Effective mass along ∇x from the ground state's density, in a tetragonal lattice with space group P4₂/mnm

In the infinite continuum, H = −∇² + (∇²√ρ)/√ρ has ground state √ρ, where

ρ = 1 + 0.2 C₁ + 0.5 C₂
C₁ = cos x cos z + cos y cos z
C₂ = sin x sin y cos z

The coordinates are the phases of the reciprocal basis vectors, in which ∇² = ∂x² + ∂y² + 0.25∂z². For small k along ∇x the lowest band is φ|k|². Bound φ = m/m*, which is also a mean-field condensate's superfluid fraction at this density.

Bounds are rounded outwards (lower ones down, upper ones up). Percentages come from the printed numbers.

For periodic u, the state √ρ exp(iκ(x + u)) has energy κ²J, where J = ⟨ρ|∇(x + u)|²⟩ is a mean over the cell. The best u is exact to order κ², so φ = min J. Subdividing the cell proves 0.41 ≤ ρ ≤ 1.59, so φ ≥ 0.41. By Cauchy–Schwarz, any conserved current also gives a lower bound. A uniform one gives φ ≥ 1/⟨1/ρ⟩ ≥ 0.94, and straight streamlines (Leggett) the mean of each line's harmonic mean, φ ≥ 0.95. At fixed x, ρ averages to 1, so no u(x) improves on φ ≤ 1.

Any u has a residual r = ∇·ρ∇(x + u), and correcting it would lower J by exactly ⟨r (−∇·ρ∇)⁻¹ r⟩. Replacing ρ there by its extremes puts the minimum between J − R/0.41 and J − R/1.59, where R = ⟨r (−∇²)⁻¹ r⟩. These 14 waves are needed, with −∇²f = tf:

wave | t | mean square
f₁ = sin x cos z | 1.25 | 1/4
f₂ = cos x sin y cos z | 2.25 | 1/8
f₃ = sin y | 1 | 1/2
f₄ = sin x cos y | 2 | 1/4
f₅ = sin y cos 2z | 2 | 1/4
f₆ = sin x cos y cos 2z | 3 | 1/8
f₇ = sin 2x | 4 | 1/2
f₈ = cos 2x sin y | 5 | 1/4
f₉ = sin 2x cos 2z | 5 | 1/4
f₁₀ = cos x sin 2y | 5 | 1/4
f₁₁ = cos 2x sin y cos 2z | 6 | 1/8
f₁₂ = cos x sin 2y cos 2z | 6 | 1/8
f₁₃ = sin 2x cos 2y | 8 | 1/4
f₁₄ = sin 2x cos 2y cos 2z | 9 | 1/8

∇x·∇C₁ = −f₁ and ∇x·∇C₂ = f₂. So u = 0 has r = −0.2 f₁ + 0.5 f₂ and R = 0.2²×(1/4)/1.25 + 0.5²×(1/8)/2.25 ≈ 0.02189, giving 0.946 ≤ φ ≤ 0.987, which gains nothing from below. Next vary u in f₁ and f₂.

−∇·(C₁∇f₁) = (1/2) f₄ + (3/4) f₆ + (1/2) f₇ + (5/8) f₉
−∇·(C₂∇f₁) = (1/8) f₅ − (1/2) f₈ − (5/8) f₁₁
−∇·(C₁∇f₂) = (1/4) f₃ + (3/8) f₅ + (3/4) f₈ + (3/4) f₁₀ + (7/8) f₁₁ + (7/8) f₁₂
−∇·(C₂∇f₂) = (1/4) f₇ + (5/16) f₉ − (1/2) f₁₃ − (9/16) f₁₄

With coefficients c₁ and c₂, J = 1 + 0.1 c₁ − 0.125 c₂ + 0.3125 c₁² + 0.28125 c₂². Near its minimum, u = −0.16 f₁ + 0.22 f₂ has J ≈ 0.978113 and
r = 0.005 f₂ − 0.011 f₃ + 0.016 f₄ − 0.0065 f₅ + 0.024 f₆ − 0.0115 f₇ − 0.073 f₈ − 0.014375 f₉ − 0.033 f₁₀ − 0.0885 f₁₁ − 0.0385 f₁₂ + 0.055 f₁₃ + 0.061875 f₁₄.
Then R ≈ 0.000813 (its largest parts being 33% from f₈, 20% from f₁₁ and 12% from f₁₃), so 0.9761 ≤ φ ≤ 0.9777. The best u has the symmetry of ∇x·∇ρ, and all such waves up to a cutoff give:

symmetrized waves in u | J ≤ | φ ≥ | φ ≤ | width/(1 − φ) | time
5 with t ≤ 2.25 | 0.9781 | 0.9762 | 0.9776 | 6.1% | 10 ms
14 with t ≤ 5 | 0.97763 | 0.97669 | 0.97739 | 3.1% | 2 ms
31 with t ≤ 9 | 0.977239 | 0.977150 | 0.977217 | 0.29% | 6 ms
72 with t ≤ 16.25 | 0.9772035 | 0.9771909 | 0.9772002 | 0.041% | 2 ms
159 with t ≤ 27 | 0.97719774 | 0.97719725 | 0.97719762 | 0.0016% | 8 ms

So 1.02333446 ≤ m*/m ≤ 1.02333485. Second order in ρ − 1 gives 1 − 0.02189, which is provably too high, by about 4.0% of 1 − φ. Along ∇z, φ lies in [0.9923, 0.9924], so that direction is lighter.

Changing the modulation gives:

ρ | second order | certified φ
1 + 0.1 C₁ + 0.25 C₂ | 0.9945 | [0.9944, 0.9945]
1 + 0.5 C₂ | 0.9861 | [0.9857, 0.9858]
1 + 0.2 C₁ | 0.9920 | [0.9918, 0.9919]